Two-sided bounds for a Dirac particle in the exponential well

In the continuum in two dimensions (ħ = c = 1, unit mass), the radial Dirac equations are G′ + κG/r = (1 + E − V)F and F′ − κF/r = (1 − E + V)G, with V = −1.6e^(−0.05r). Bound the lowest level above −1 for κ = −1/2, κ = −3/2 and κ = 1/2. Errors are relative to the binding energy 1 − E.

Bounds are rounded outwards (lower ones down, upper ones up). Errors come from the printed numbers.

Eliminating F shows that Q = ∫[(G′ + κG/r)²/(1 + E − V) + (1 − E + V)G²] dr vanishes on an eigenfunction. Its denominator is positive for E > −1, as V ≤ 0. Completing the square with any guess y(r) for −F/G gives Q ≥ ∫(1 + y²)(L − E)G² dr, where L = V + (1 − y² + y′ − 2κy/r)/(1 + y²). So E ≥ inf L. Since Q falls as E rises, any G with Q < 0 at a trial energy under 1 puts a level below it (Talman's minimax). Averages are taken in G². From a simple start, and with coefficients from convex optimization, each step adds the term that does best and can be rounded and proved in interval arithmetic, with near ties going to the shorter formula. A few of the others, picked by rank, are compared with it, using unrounded and uncertified optima. The tables give L at a few radii, the lower bound's error, and the time to round and prove it. Errors are measured from the middle of a validated node count's interval.

Take κ = −1/2.
1. With y = 0.2, L = V + (0.96 + 0.2/r)/1.04 ≥ −0.434, tightest at r ≈ 1.6.
2. Adding e^(−0.2r) removes 97% of the error. That gain would be 99.6% as large with r/(10 + r) and 33% with r/(0.5 + r). With y = 0.52 − 0.508e^(−0.2r), y′ + y/r = 0.52/r + 0.1016(r − 5)e^(−0.2r)/r and L ≥ −0.3586, tightest at r ≈ 0.83 and 3.3.
3. Adding r/√(25 + r²) removes 87% of the error. That gain would be 56% as large with e^(−2r) and 15% with r e^(−0.5r). With y = 0.98 − 0.9789e^(−0.2r) − 0.3906r/√(25 + r²), y′ + y/r = 0.98/r + 0.19578(r − 5)e^(−0.2r)/r − 0.3906(50 + r²)/(25 + r²)^(3/2) and L ≥ −0.35654, tightest at r ≈ 2.4.
4. Adding r e^(−2r) removes 57% of the error. That gain would be 84% as large with r/(0.25 + r²) and 33% with r/(2 + r). With y = 0.973 − 0.973e^(−0.2r) − 0.3838r/√(25 + r²) + 0.0044r e^(−2r), y′ + y/r = 0.973/r + 0.1946(r − 5)e^(−0.2r)/r − 0.3838(50 + r²)/(25 + r²)^(3/2) + 0.0088(1 − r)e^(−2r) and L ≥ −0.35636, tightest at r ≈ 1.7.
A node count gives −0.356222 < E < −0.356221.
step | L(0.2) | L(0.96) | L(2) | L(3.5) | L(6) | error | time
1 | 0.301 | −0.402 | −0.429 | −0.365 | −0.230 | 5.7% | 10 ms
2 | −0.3292 | −0.3582 | −0.3572 | −0.3584 | −0.3418 | 0.18% | 0.1 s
3 | −0.35582 | −0.35589 | −0.35648 | −0.35647 | −0.35420 | 0.023% | 0.4 s
4 | −0.35613 | −0.35631 | −0.35634 | −0.35622 | −0.35420 | 0.010% | 0.4 s
G = √r e^(−0.42r) has ⟨V⟩ = −56448/39605 ≈ −1.42527 and ⟨0.42²/(0.66 − V)⟩ ≈ 0.08486, whose sum is below −1.34, so E ≤ −0.34 (1.2%). G = √r e^(−0.966√(r² + 25)) has ⟨V⟩ ≈ −1.4361261 and ⟨(0.966r/√(25 + r²))²/(0.64399 − V)⟩ ≈ 0.0801074, whose sum is below −1.35601, so E ≤ −0.35601 (0.016%). The Schrödinger equation gives about −0.355785, rest mass included, which these bounds exclude even without the node count.

Take κ = −3/2.
1. With y = 0.2, L = V + (0.96 + 0.6/r)/1.04 ≥ −0.263, tightest at r ≈ 2.9.
2. Adding e^(−0.1r) removes 98% of the error. That gain would be 99.6% as large with r/(10 + r). With y = 0.734 − 0.7057e^(−0.1r), y′ + 3y/r = 2.202/r + 0.07057(r − 30)e^(−0.1r)/r and L ≥ −0.2107, tightest at r ≈ 2.4 and 6.0.
3. Adding r e^(−0.5r) removes 91% of the error. That gain would be 85% as large with e^(−r). With y = 0.7516 − 0.7515e^(−0.1r) + 0.02197r e^(−0.5r), y′ + 3y/r = 2.2548/r + 0.07515(r − 30)e^(−0.1r)/r + 0.010985(8 − r)e^(−0.5r) and L ≥ −0.20957, tightest at r ≈ 2.5 and 5.6.
A node count gives −0.209463 < E < −0.209462.
step | L(1) | L(2.2) | L(3.5) | L(5.2) | L(8) | error | time
1 | −0.022 | −0.248 | −0.255 | −0.200 | −0.077 | 4.4% | 20 ms
2 | −0.1930 | −0.2106 | −0.2100 | −0.2104 | −0.2085 | 0.10% | 0.1 s
3 | −0.20917 | −0.20955 | −0.20950 | −0.20955 | −0.20797 | 0.0089% | 0.3 s
G = r^(3/2) e^(−0.52r) has ⟨V⟩ ≈ −1.32601 and ⟨0.52²/(0.802 − V)⟩ ≈ 0.12751, whose sum is below −1.198, so E ≤ −0.198 (0.95%). G = r^(3/2) e^(−0.991√(r² + 36)) has ⟨V⟩ ≈ −1.3363090 and ⟨(0.991r/√(36 + r²))²/(0.79066 − V)⟩ ≈ 0.1269626, whose sum is below −1.20934, so E ≤ −0.20934 (0.010%).

Take κ = 1/2.
1. With y = −0.85/r + 0.2, y′ − y/r = 1.7/r² − 0.2/r and L ≥ −0.27, tightest at r ≈ 3.0.
2. Adding e^(−0.1r) removes 98% of the error. That gain would be 99.8% as large with r/(10 + r). With y = −0.84/r + 0.707 − 0.6997e^(−0.1r), y′ − y/r = 1.68/r² − 0.707/r + 0.06997(10 + r)e^(−0.1r)/r and L ≥ −0.2199, tightest at r ≈ 2.3 and 6.0.
3. Adding r e^(−0.5r) removes 92% of the error. That gain would be 89% as large with e^(−r). With y = −0.838/r + 0.7251 − 0.7474e^(−0.1r) + 0.0227r e^(−0.5r), y′ − y/r = 1.676/r² − 0.7251/r + 0.07474(10 + r)e^(−0.1r)/r − 0.01135r e^(−0.5r) and L ≥ −0.218844, tightest at r ≈ 2.7 and 5.3.
A node count gives −0.2187543 < E < −0.2187541.
step | L(0.7) | L(2) | L(3.4) | L(5.1) | L(8) | error | time
1 | 0.010 | −0.235 | −0.267 | −0.216 | −0.088 | 4.2% | 90 ms
2 | −0.2024 | −0.2196 | −0.2193 | −0.2196 | −0.2174 | 0.094% | 0.2 s
3 | −0.218706 | −0.218804 | −0.218817 | −0.218840 | −0.21682 | 0.0074% | 0.3 s
G = r^(3/2) e^(−0.53r) has ⟨V⟩ ≈ −1.33061 and ⟨(2/r − 0.53)²/(0.792 − V)⟩ ≈ 0.12248, whose sum is below −1.208, so E ≤ −0.208 (0.88%). G = r^(3/2) e^(−0.904√(r² + 25)) has ⟨V⟩ ≈ −1.33944556 and ⟨(2/r − 0.904r/√(25 + r²))²/(0.78132 − V)⟩ ≈ 0.12076392, whose sum is below −1.21868, so E ≤ −0.21868 (0.0061%).

Without the node counts, the best bounds above put E(−3/2) − E(−1/2) between 0.14644 and 0.14702, and E(1/2) − E(−3/2) between −0.00951 and −0.00911, which fixes the sign of this spin–orbit splitting.